The magnetization curve of the spin-3/2 XX bond-alternating chain with single-ion anisotropy

Each cell n ∈ ℤ has spins aₙ and bₙ of length 3/2 (ħ = 1), and

H = H₀ − h Sᶻ_total, with H₀ = Σₙ [aˣₙbˣₙ + aʸₙbʸₙ + 1.5 (bˣₙaˣₙ₊₁ + bʸₙaʸₙ₊₁) − 0.5 [(aᶻₙ)² + (bᶻₙ)²]].

Bound M, the ground state's Sᶻ per cell, for h ≥ 0.

Bounds on energies, M and h are rounded outwards (lower ones down, upper ones up). Widths come from the printed bounds.

Let e(h) be the ground-state energy per cell. At h = 1.75, the translates of

K = aˣ₂bˣ₂ + aʸ₂bʸ₂ + 0.75 (bˣ₁aˣ₂ + bʸ₁aʸ₂) + 0.75 (bˣ₂aˣ₃ + bʸ₂aʸ₃) − 0.25 (aᶻ₂)² − 0.25 (aᶻ₃)² − 0.25 (bᶻ₁)² − 0.25 (bᶻ₂)² − 1.25 aᶻ₂ − 0.5 aᶻ₃ − 0.5 bᶻ₁ − 1.25 bᶻ₂

add up to H. The lowest sectors of K begin at −8.168 for total Sᶻ = 2 (31 states), −8.3594 for 3 (20), −8.340 for 4 (10) and −8.061 for 5 (4). So e(1.75) ≥ −8.360.

Below, L ≤ e comes in the same way from clusters of up to six spins, with optimized weights. These are separate certificates, which are not printed, and L(1.75) = −8.281 improves on the bound from K. A matrix-product state with ⟨H₀⟩ ≤ ε and magnetization m (both rounded safely) gives e ≤ U = ε − hm, rounded up. Reversing all spins shows that M ≥ 0 for h > 0. A ground state at h is a trial state at h′, so (h′ − h)M ≤ U(h) − L(h′), and the best h′ on each side gives the last column. A cluster certificate proves M = 3 for h > 2.751.

h | ε | m | U | L | proved M
0 | −6.8211 | 0 | −6.8211 | −6.897 | within ±0.36
0.25 | −6.7938 | 0.2177 | −6.8482 | −6.918 | 0 to 0.59
0.5 | −6.7107 | 0.4389 | −6.9301 | −7 | 0.06 to 0.80
0.75 | −6.5684 | 0.6665 | −7.0682 | −7.14 | 0.30 to 1.03
1 | −6.3615 | 0.9026 | −7.2641 | −7.328 | 0.52 to 1.27
1.25 | −6.084 | 1.1491 | −7.5203 | −7.58 | 0.76 to 1.52
1.5 | −5.7291 | 1.407 | −7.8396 | −7.899 | 1.03 to 1.77
1.75 | −5.289 | 1.6777 | −8.2249 | −8.281 | 1.30 to 2.01
2 | −4.7559 | 1.9619 | −8.6797 | −8.727 | 1.59 to 2.26
2.25 | −4.1215 | 2.2602 | −9.2069 | −9.244 | 1.91 to 2.51
2.5 | −3.3684 | 2.5771 | −9.8111 | −9.834 | 2.26 to 2.76
2.75 | −2.25 | 2.99999 | −10.49997 | −10.50001 | 2.66 to 3
3 | −2.25 | 3 | −11.25 | −11.25 | 3

The trial magnetization rises at every step of this grid until it saturates.

At h = 1.5, the rows 1.25 and 1.75 give (−7.58 + 7.8396)/0.25 ≤ M ≤ (−7.8396 + 8.281)/0.25. That interval depends on the cluster (a run of sites in the order a₁, b₁, a₂, …) as follows. The row b₁…a₃ beats the −8.360 of K on the same cluster, because K has simple weights in place of the optimal ones.

best of up to three clusters of each length, by the sum of both L | L(1.25) | L(1.75) | M(1.5) | width, as a part of saturation | time
a₁b₁a₂ | −7.818 | −8.455 | 0.08 to 2.47 | 80% | 0.06 s
b₁…a₃ | −7.662 | −8.345 | 0.71 to 2.03 | 44% | 0.1 s
a₁…a₃ | −7.607 | −8.298 | 0.93 to 1.84 | 30% | 0.7 s
first table (up to 6 spins) | −7.58 | −8.281 | 1.03 to 1.77 | 25% | 1 s

The rounded table can't prove an exactly flat plateau, but it limits how wide one can be. A state of magnetization M has ⟨H₀⟩ ≥ L + hM for every row of the first table. To be a ground state it must lie at or below every trial energy, which is possible only between the fields listed here for chosen values of M.

M | ⟨H₀⟩ ≥ | lowest h | highest h
0 | −6.897 | 0 | (−6.7107 + 6.897)/0.4389 ≤ 0.43
1 | −6.328 | (−6.328 + 6.5684)/(1 − 0.6665) ≥ 0.72 | (−5.7291 + 6.328)/(1.407 − 1) ≤ 1.48
2 | −4.727 | (−4.727 + 5.289)/(2 − 1.6777) ≥ 1.74 | (−4.1215 + 4.727)/(2.2602 − 2) ≤ 2.33